Bounds on the torsion barrier of HSSH⁺

HSSH⁺ is a chain H–S–S–H with dihedral angle τ (0° is cis), with its middle bond along z, lying in the yz plane when planar. The geometries, and the symmetries whose lowest states are wanted, are (each labelled in its own group):
τ | S–H | S–S | ∠HSS | state | configuration
0° | 1.36 Å | 2.04 Å | 99° | ²A₂ in C₂v | 5b₂² 6a₁² 6b₂² 7a₁² 2b₁² 2a₂¹
90° | 1.37 Å | 2.08 Å | 99° | ²A in C₂ | 6b² 7a² 7b² 8a² 8b² 9a¹
180° | 1.37 Å | 2.03 Å | 94° | ²Bg in C₂h | 5bu² 6bu² 6ag² 7ag² 2au² 2bg¹

At each geometry Ĥ is the Coulomb Hamiltonian of 11 electrons (22 more are frozen) in 9 orbitals: the highest occupied orbitals of restricted Hartree–Fock in cc-pVTZ, and the virtual combinations that complete the STO-3G space by largest overlap. Its rounded integrals define a finite-basis problem, not the continuum one. Bound the energy differences, in mEh, from k Lanczos steps on each Hartree–Fock (HF) determinant. Bounds are rounded outwards. Widths are taken from the printed bounds; other table entries, intermediate steps and diagnostics use unrounded values.

As exceptions, Ritz differences, bounds on differences and percentages based on them come from bounds that are already rounded. The percentage after “at least” is rounded down.

Count each spectrum from its own HF energy (−795.947 Eh at 180°), so that the first Lanczos element is a₁ = 0. Later diagonal elements are a_k, and off-diagonal ones b_k. β is the second level rounded down, proved by an untimed Cholesky factorization of the whole matrix with its lowest state lifted. Percentages are the largest uncertified weights of excitations.
τ | HF energy | states | second level | β | largest part of b₁² | b₁ | a₂ | b₂
0° | 4.44198 | 1484 | 78% 6b₂ → 7b₂ | 317 | 17% 6a₁ 6b₂ → 8a₁ 8b₂ | 268.58 | 1248.58 | 484.98
90° | 43.0078 | 3024 | 93% 8a → 9a | 36 | 13% 7a 7b → 10a 10b | 269.36 | 1219.66 | 499.81
180° | 0 | 1484 | 48% 6bu → 7bu | 352 | 10% 6ag 2au → 2bg 7bu | 269.47 | 1243.49 | 486.06

The lowest Ritz value U is an upper bound, and Temple's U − σ²/(β − U) a lower one. Lehmann's, the best from the same moments, is the lowest level after adding the diagonal element that makes β an eigenvalue. Take k = 2. At 180°, U = 1243.49/2 − √(1243.49²/4 + 269.47²) ≈ −55.88, with the residual σ = 486.06×55.88/√(269.47² + 55.88²) = 98.69, so Temple gives −55.88 − 98.69²/407.88 ≈ −79.8. Lehmann's extra element is 352 + 486.06²/(1243.49 − 352 + 269.47²/352) = 567.2, which gives −76.3. At 90°, U = 1219.66/2 − √(1219.66²/4 + 269.36²) ≈ −56.84, with the residual σ = 499.81×56.84/√(269.36² + 56.84²) = 103.20, so Temple gives −56.84 − 103.20²/92.84 ≈ −171.6. Lehmann's extra element is 36 + 499.81²/(1219.66 − 36 + 269.36²/36) = 114.1, which gives −158.0.

To enclose the difference between 90° and 180° (uncertified, 39.67), start from that of the HF energies, add a bound on the first one's correlation energy, and subtract the opposite bound on the second's. The correlation energies shown use Lehmann's bound:
k | ms | correlation, 180° | correlation, 90° | Ritz difference (no bound) | Temple | Lehmann | width/difference
1 | 9 | [−206.3, 0] | [−2015.4, 0] | 43.0 | [−1972.4, 249.4] | [−1972.4, 249.4] | 56
2 | 17 | [−76.3, −55.8] | [−158.0, −56.8] | 42.0 | [−72.8, 66.1] | [−59.2, 62.6] | 3.1
3 | 25 | [−65.6, −61.4] | [−87.2, −63.3] | 41.11 | [8.6, 47.0] | [17.2, 45.4] | 0.71
4 | 34 | [−64.0, −62.7] | [−73.4, −65.3] | 40.41 | [27.6, 42.6] | [32.3, 41.8] | 0.24
6 | 51 | [−63.36, −63.24] | [−67.5, −66.2] | 40.05 | [37.54, 40.25] | [38.74, 40.17] | 0.036
8 | 68 | [−63.310, −63.299] | [−66.78, −66.45] | 39.86 | [38.986, 39.878] | [39.526, 39.868] | 0.0086
10 | 84 | [−63.307, −63.305] | [−66.68, −66.55] | 39.76 | [39.202, 39.766] | [39.632, 39.765] | 0.0034
12 | 100 | [−63.306, −63.305] | [−66.648, −66.609] | 39.70 | [39.494, 39.706] | [39.664, 39.705] | 0.0010

Against the uncertified −63.31 and −66.64, the printed upper bounds at k = 4 are off by 0.61 and 1.34, which cancel to 0.73 in their difference. In the enclosure they add, along with Lehmann's 0.69 and 6.76, to 9.4 before its own rounding. The first row to prove that 90° lies above 180° is k = 3. Correlation within this space lowers the difference by at least 7.6%.

τ | largest weights (uncertified) | correlation, k = 12 | above 180° | kJ/mol | CCSD(T), kJ/mol
0° | 94% ROHF and 1.9% 7a₁ 2b₁ → 2a₂ 7b₂ | [−62.708, −62.707] | [5.038, 5.041] | [13.22, 13.24] | 12.4
90° | 93% ROHF and 1.6% 8a 8b → 9a 9b | [−66.648, −66.609] | [39.664, 39.705] | [104.13, 104.25] | 101
180° | 94% ROHF and 1.2% 7ag 2au → 2bg 7bu | [−63.306, −63.305] | 0 | 0 | 0

No other symmetry of the same spin in this space falls below these bounds. So in this model any path from 180° through the 90° geometry climbs at least 104.13 kJ/mol; other paths are not bounded. The last column, uncertified, correlates the valence electrons in all of cc-pVTZ. It puts 90° 3.1% below the middle of its interval.